A parabolic quantum dot with Rashba coupling

An electron in the continuum plane has H = ½π² + ½r² + 1.5(σ_xπ_y − σ_yπ_x), with π = p, Pauli matrices σ and ħ = m = e = 1. Enclose E, the second level with J = L_z + σ_z/2 = −5/2.

Bounds, including intermediate ones, are rounded outwards (lower ones down, upper ones up). Relative gaps and percentages come from the printed numbers.

With n₊ and n₋ circular quanta, L_z = n₊ − n₋ and the energy is 1 + n₊ + n₋. The coupling raises n₊ while turning ↑ to ↓, with the squared element 2.25(n₊ + 1), and raises n₋ while turning ↓ to ↑, with 2.25(n₋ + 1). The sector is a chain with energies aᵢ and bonds bᵢ from i to i + 1:
i | n₊, n₋, spin | aᵢ | bᵢ²
0 | 0, 2, ↓ | 3 | 6.75
1 | 0, 3, ↑ | 4 | 2.25
2 | 1, 3, ↓ | 5 | 9
3 | 1, 4, ↑ | 6 | 4.5
4 | 2, 4, ↓ | 7 | 11.25
5 | 2, 5, ↑ | 8 | 6.75
6 | 3, 5, ↓ | 9 | 13.5
7 | 3, 6, ↑ | 10 | 9
8 | 4, 6, ↓ | 11 | 15.75
9 | 4, 7, ↑ | 12 | 11.25
10 | 5, 7, ↓ | 13 | 18
11 | 5, 8, ↑ | 14 | 13.5
12 | 6, 8, ↓ | 15 | 20.25
13 | 6, 9, ↑ | 16 | 15.75

Cutting the chain gives upper bounds. For lower bounds, Cauchy–Schwarz trades each bond b of the tail for shifts −w and −b²/w of its two sites. If the tail then stays above ε, there are at most as many levels below ε as negative pivots dᵢ = aᵢ − ε − bᵢ²/dᵢ₊₁.

Keep 6 sites, with w alternating between 1.4 and 2.1 from b₅ on. Site 6 becomes 9 − 2.1 − 6.75/1.4 ≥ 2.078, and site 7 becomes 10 − 1.4 − 13.5/2.1 ≥ 2.171. Every two sites these rise by 0.39 and 0.93. At ε = 1.892:
  d₅ = 6.108 − 1.4 ≈ 4.708
  d₄ = 5.108 − 11.25/4.708 ≈ 2.7184503
  d₃ = 4.108 − 4.5/2.7184503 ≈ 2.45265
  d₂ = 3.108 − 9/2.45265 ≈ −0.5615
  d₁ = 2.108 + 2.25/0.5615 ≈ 6.115
  d₀ = 1.108 − 6.75/6.115 ≈ 0.0042
With one negative pivot, E ≥ 1.892. The plain cut at ε = 1.990 has
  d₅ = 6.01
  d₄ = 5.01 − 11.25/6.01 ≈ 3.13812
  d₃ = 4.01 − 4.5/3.13812 ≈ 2.57602
  d₂ = 3.01 − 9/2.57602 ≈ −0.48376
  d₁ = 2.01 + 2.25/0.48376 ≈ 6.661
  d₀ = 1.01 − 6.75/6.661 ≈ −0.0034
With two negative pivots, E ≤ 1.990.

Keep 12 sites, with w alternating between 1.2 and 1.6 from b₁₁ on. Site 12 becomes 15 − 1.6 − 13.5/1.2 ≥ 2.1500000, and site 13 becomes 16 − 1.2 − 20.25/1.6 ≥ 2.1437500. Every two sites these rise by 0.13 and 0.59. At ε = 1.9007435:
  d₁₁ = 12.0992565 − 1.2 ≈ 10.89926
  d₁₀ = 11.0992565 − 18/10.89926 ≈ 9.44777
  d₉ = 10.0992565 − 11.25/9.44777 ≈ 8.908499
  d₈ = 9.0992565 − 15.75/8.908499 ≈ 7.3312819
  d₇ = 8.0992565 − 9/7.3312819 ≈ 6.871640358
  d₆ = 7.0992565 − 13.5/6.871640358 ≈ 5.134660087
  d₅ = 6.0992565 − 6.75/5.134660087 ≈ 4.7846612034
  d₄ = 5.0992565 − 11.25/4.7846612034 ≈ 2.7479928427
  d₃ = 4.0992565 − 4.5/2.7479928427 ≈ 2.4616976497
  d₂ = 3.0992565 − 9/2.4616976497 ≈ −0.556757065
  d₁ = 2.0992565 + 2.25/0.556757065 ≈ 6.1405164
  d₀ = 1.0992565 − 6.75/6.1405164 ≈ 0.00000042
With one negative pivot, E ≥ 1.9007435. The plain cut at ε = 1.9007480 has
  d₁₁ = 12.099252
  d₁₀ = 11.099252 − 18/12.099252 ≈ 9.611557
  d₉ = 10.099252 − 11.25/9.611557 ≈ 8.928786
  d₈ = 9.099252 − 15.75/8.928786 ≈ 7.3352944
  d₇ = 8.099252 − 9/7.3352944 ≈ 6.87230738
  d₆ = 7.099252 − 13.5/6.87230738 ≈ 5.13484627
  d₅ = 6.099252 − 6.75/5.13484627 ≈ 4.784704369
  d₄ = 5.099252 − 11.25/4.784704369 ≈ 2.74800955
  d₃ = 4.099252 − 4.5/2.74800955 ≈ 2.46170311
  d₂ = 3.099252 − 9/2.46170311 ≈ −0.55675346
  d₁ = 2.099252 + 2.25/0.55675346 ≈ 6.1405381
  d₀ = 1.099252 − 6.75/6.1405381 ≈ −0.00000020
With two negative pivots, E ≤ 1.9007480.

In exact arithmetic, with gaps relative to the oscillator energy 1:
sites | first w | lower | upper | relative gap | seconds
2 | 1.7 | 0.9 | 6.2 | 5.3 | 0.04
3 | 3.3 | 1.3 | 4.5 | 3.2 | 0.03
4 | 1.8 | 1.82 | 2.56 | 0.74 | 0.04
5 | 2.5 | 1.86 | 2.20 | 0.34 | 0.04
6 | 1.4 | 1.892 | 1.990 | 0.098 | 0.04
8 | 1.3 | 1.9002 | 1.9072 | 0.0070 | 0.05
10 | 1.2 | 1.90074 | 1.90097 | 2.3e-4 | 0.05
12 | 1.2 | 1.9007435 | 1.9007480 | 4.5e-6 | 0.05
15 | 1.6 | 1.9007436882 | 1.9007436945 | 6.3e-9 | 0.05

The eigenstate's weights on sites 0 to 11 are about 0.1583, 0.0283, 0.2057, 0.3055, 0.1820, 0.0894, 0.0229, 0.0065, 0.0011, 2.2e-4, 2.7e-5 and 4.1e-6 (uncertified). They give ⟨σ_z⟩ ≈ −0.140. Second-order perturbation theory from site 1 gives 4 + 6.75/1 − 2.25/1 ≈ 8.500, which is above the best upper bound by 660% of 1.

The lowest level at six values of J:
J | without the coupling | lower | upper
3/2 | 2 | −0.08300 | −0.08299
1/2 | 1 | −0.50969 | −0.50968
−1/2 | 1 | −0.50969 | −0.50968
−3/2 | 2 | −0.08300 | −0.08299
−5/2 | 3 | 0.46496 | 0.46497
−7/2 | 4 | 1.07903 | 1.07904